Ten spin-polarized electrons in a three-dimensional parabolic dot

N = 10 spin-polarized electrons have H = Σ½(pᵢ² + rᵢ²) + ΣV(rᵢⱼ) on ℝ³, in oscillator units, with V = 1/r for each of 45 pair distances r. This is Hooke's atom with ω = 1 in atomic units. E is the ground-state energy.

Bounds are rounded outwards (lower ones down, upper ones up), and the constants in the tangent and Onsager bounds in the safe direction. Gaps come from the printed numbers.

Filling shells gives 1 × 1.5 + 3 × 2.5 + 6 × 3.5 = 30 for V = 0, of which 28.5 is internal. Keeping fractions x of the internal kinetic energy and y of the trap leaves 28.5√(xy).

Tangent: convexity in r² gives 1/r ≥ 3/(2 × 2.9) − r²/(2 × 2.9³). Over 45 pairs that uses 10 × 1/2.9³ ≤ 0.41003 of the trap, so E ≥ 1.5 + 28.5√0.58997 + 67.5/2.9, at least 46.66.

Pairs: give them 0.1 of the kinetic energy and 0.49 of the trap, as 0.2p²/10 + 0.49r²/20 + 1/r each. Its levels are certified to be at least 0.5932 in odd states. So E ≥ 1.5 + 28.5√(0.9 × 0.51) + 45 × 0.5932 ≥ 47.50. Giving them everything, as Hall and Post do, yields 44.83.

Onsager: centre a countercharge 10 on the centre of mass, ρ = 0, filling a ball of radius 2.85. Its potential is at least 15(1 − ρ²/24.3675)/2.85, and its self-energy is 60/2.85. Spreading each electron in a ball of radius 2.85/∛10 costs at most 0.9∛10/2.85. As field energy is positive, ΣV + 0.43199 × ½Σρᵢ² ≥ 1 × (31.578 − 6.804) up to rounding, so E ≥ 1.5 + 28.5√0.56801 + 24.774, at least 47.75.

From above, take the closed-shell determinant at internal frequency Ω. By relative quanta q, with 1/r in units of √(Ω/2π):
q | pairs | ⟨1/r⟩ | product
1 | 30 | 4/3 | 40.0000
3 | 15 | 1 | 15.0000
The sum is 55.0000, so the energy is 1.5 + 14.25(Ω + 1/Ω) + 21.9418√Ω, and Ω = 0.72 gives E ≤ 50.17.

Relative to the shift 50.17 − 30, the gaps are 17% for the tangent, 13% for pairs and 12% for Onsager, so 47.75 ≤ E ≤ 50.17.

For other N:
N | free | tangent point | tangent bound | radius | Onsager | Ω | upper
5 | 12.5 | 2.55 | 16.57 | 2.55 | 16.49 | 0.81 | 17.39
9 | 26.5 | 2.85 | 39.99 | 2.8 | 40.72 | 0.74 | 42.83
11 | 34.5 | 2.95 | 54.41 | 2.9 | 55.91 | 0.72 | 58.72
20 | 75 | 3.35 | 136.85 | 3.3 | 144.73 | 0.64 | 150.87